Bounds on ground-state correlations in the spinless t–V model on a chain with triangles, four-rings and four sites per cell at n = 1/2

Spinless fermions move on an infinite one-dimensional lattice with sites A, B, C and D in each cell. Each cell's bonds, with the far end's cell offset in brackets, are of five types:
  α: A–B
  β: A–C, B–C
  γ: A–D, B–D
  δ: C–C(1)
  ζ: D–C(1)
Coordination numbers are 3 for A, B and D, and 5 for C.

  H = Σ_bonds [−t T_ij + V q_i q_j],

with T_ij = c†_i c_j + h.c. and q_i = n_i − ½. Here t = 1 and V = 2. There are n = 1/2 fermions per site, or 2 per cell, and e is the ground-state energy per site. What can be proved about ⟨q(C0) q(C1)⟩ and ⟨T(A0,C0)⟩ and about other local means, in any ground state averaged over the translations and point symmetries of H? Sites are named by position, so B1 is site B of cell 1.

Bounds and proved ranges are rounded outwards (lower ends down, upper ends up). Percentages and ratios come from the printed numbers.

The state's expectation values (moments) have the given density, and obey four more kinds of constraint. Minimizing and maximizing a mean over all symmetric moments that do so is a semidefinite program, whose dual certifies the range.

Positivity: ⟨O†O⟩ ≥ 0 for every O on one bond, and for all linear combinations of the following. Operators are taken from windows: those of radius 0 to 3, counted in bonds, around the site A0 hold 1, 4, 7 and 14 sites. The largest supplies c_i. That of radius 2 supplies n_i; c†_i c_j; c_i c_j; q_i c_j; q_i c_l. Here a pair i, j is a bond; l is two bonds from i. Adjoints are included. Positivity is also imposed for all O on the sites D0 A1 B1 C1 D1 C2. These involve 526 moments and give e ≥ −0.9886.

Energy: a ground state lies below every trial state. Uncorrelated sites, filled at random, have energy 0. A Hartree–Fock state in a doubled cell (densities that differ by up to 0.80 on equivalent sites) gives e ≤ −0.9541. A matrix-product state of bond dimension 16 gives e ≤ −0.9564. So the moments' energy is held below −0.9564.

Stationarity: ⟨[H, O]⟩ = 0 for every number-conserving O. A search among O of low degree gave 20 independent equations with no new moments, raising the bound to −0.9836. Of six simple examples, the three most violated without stationarity follow.
O = c†_i c_j − h.c., with i = C1, j = D0, gives after merging equivalent terms
  2⟨q(C0)⟩ − 2⟨q(D0)⟩ − ⟨T(C0,D0)⟩ + 2⟨T(A0,C1)⟩ − 2⟨T(D0,A1)⟩ − ⟨T(D0,C2)⟩ − 4⟨q(A0) T(D0,C1)⟩ + 2⟨q(C0) T(D0,C1)⟩ + 4⟨q(A1) T(D0,C1)⟩ + 2⟨q(C2) T(D0,C1)⟩ = 0.
From the best trial state's unrounded means these terms are about −0.0201, 0.1410, 0.0471, 0.0079, −0.0206, −0.0069, −0.0670, −0.0241, −0.0237 and −0.0336, which cancel to four decimals. Without stationarity, the moments found at the lowest and highest ⟨q(C0) q(C1)⟩ make it 0.04 and 0.30.
O = q_k c†_i c_j − h.c., with i = C1, j = A1, k = B1, gives after merging equivalent terms
  −2⟨q(A1) q(B1)⟩ + 2⟨q(A1) q(C1)⟩ + ⟨q(A1) T(B1,C1)⟩ − ⟨q(C1) T(A1,B1)⟩ + ⟨q(A1) T(C1,D1)⟩ − ⟨q(A1) T(B1,C2)⟩ − ⟨q(A1) T(C0,B1)⟩ − ⟨q(A1) T(D0,B1)⟩ − 2⟨q(A1) q(D1) T(B1,C1)⟩ − 0.5⟨T(A1,B1) T(C1,D1)⟩ + 2⟨q(A1) q(C2) T(B1,C1)⟩ + 2⟨q(C0) q(A1) T(B1,C1)⟩ + 2⟨q(D0) q(A1) T(B1,C1)⟩ = 0.
From the best trial state's unrounded means these terms are about −0.24, −0.35, 0.001, −0.05, 0.01, 0.04, 0.003, −0.002, 0.15, 0.11, 0.13, 0.12 and 0.08, which cancel to two decimals. Without stationarity, the moments found at the lowest and highest ⟨q(C0) q(C1)⟩ make it −0.25 and −0.08.
O = c†_i c_j − h.c., with i = C1, j = A1, gives after merging equivalent terms
  −2⟨q(A1)⟩ + 2⟨q(C1)⟩ − ⟨T(A1,B1)⟩ + ⟨T(A1,C1)⟩ + ⟨T(C1,D1)⟩ − ⟨T(A1,C2)⟩ − ⟨T(C0,A1)⟩ − ⟨T(D0,A1)⟩ − 2⟨q(D1) T(A1,C1)⟩ + 2⟨q(C2) T(A1,C1)⟩ + 2⟨q(C0) T(A1,C1)⟩ + 2⟨q(D0) T(A1,C1)⟩ = 0.
From the best trial state's unrounded means these terms are about −0.081, −0.020, −0.081, 0.304, −0.047, −0.004, −0.001, −0.010, 0.001, −0.007, −0.005 and −0.049, which cancel to three decimals. Without stationarity, the moments found at the lowest and highest ⟨q(C0) q(C1)⟩ make it −0.07 and 0.19.

Stability: the state is a ground state of H − μN for some chemical potential μ, so ⟨O†[H − μN, O]⟩ ≥ 0. This is imposed for linear combinations of one-site operators from the window of radius 2. Since μ is unknown, they have to conserve N. For Hermitian O it is the sum rule ⟨[O, [H, O]]⟩ ≥ 0:
  O = q(C1) gives 2⟨T(A1,C1)⟩ + 2⟨T(C1,C2)⟩ + ⟨T(D0,C1)⟩ ≥ 0.

The table has the proved ranges as constraints are added, and then as some are weakened again.
constraints | ⟨q(C0) q(C1)⟩ | ⟨T(A0,C0)⟩ | seconds
single bonds and energy | −0.250 to 0.250 | −1.000 to 1.000 | <0.1
positivity and energy | −0.223 to 0.001 | 0.106 to 0.509 | 2
+ stationarity | −0.209 to −0.006 | 0.150 to 0.444 | 2
+ stability | −0.209 to −0.006 | 0.150 to 0.444 | 2
no energy ceiling | −0.250 to 0.250 | −0.110 to 0.645 | 1
no energy ceiling and no stability | −0.250 to 0.250 | −0.613 to 0.645 | 1
For ⟨q(C0) q(C1)⟩, stationarity narrows the range by 9.4%. With no ceiling it is 2.5 times as wide. For ⟨T(A0,C0)⟩, stationarity narrows the range by 27%. With no ceiling it is 2.6 times as wide, and there stability cuts 40% of the range.

With all constraints, the proved ranges are these, beside uncertified values.
mean | bonds apart | proved range | best trial state | mean field
⟨q(D0)⟩ | 0 | −0.098 to 0.217 | −0.071 | −0.070
⟨q(C0)⟩ | 0 | −0.039 to 0.146 | −0.010 | −0.010
⟨q(A0)⟩ | 0 | −0.150 to 0.057 | 0.040 | 0.040
⟨T(A0,C0)⟩ | 1 | 0.150 to 0.444 | 0.304 | 0.301
⟨T(A0,D0)⟩ | 1 | 0.255 to 0.548 | 0.495 | 0.496
⟨T(C0,C1)⟩ | 1 | 0.002 to 0.464 | 0.187 | 0.183
⟨T(D0,C1)⟩ | 1 | 0.043 to 0.688 | 0.195 | 0.194
⟨T(A0,B0)⟩ | 1 | 0.034 to 0.837 | 0.081 | 0.080
⟨T(A0,C1)⟩ | 2 | −0.257 to 0.045 | 0.004 | 0.005
⟨q(C0) q(C1)⟩ | 1 | −0.209 to −0.006 | −0.168 | −0.169
⟨q(A0) q(D0)⟩ | 1 | −0.189 to −0.035 | −0.179 | −0.180
⟨q(A0) q(C0)⟩ | 1 | −0.185 to −0.021 | −0.173 | −0.173
⟨q(A0) q(B0)⟩ | 1 | −0.169 to 0.140 | 0.122 | 0.125
⟨q(D0) q(C1)⟩ | 1 | −0.193 to −0.022 | −0.135 | −0.131
⟨q(C0) q(C2)⟩ | 2 | −0.125 to 0.212 | 0.157 | 0.161
⟨q(D0) q(C2)⟩ | 2 | −0.074 to 0.187 | 0.122 | 0.123

The ranges exclude none of the mean-field values. The energy itself is known to 2.8% of the 0.9564 gained over the uncorrelated sites: −0.9836 ≤ e ≤ −0.9564.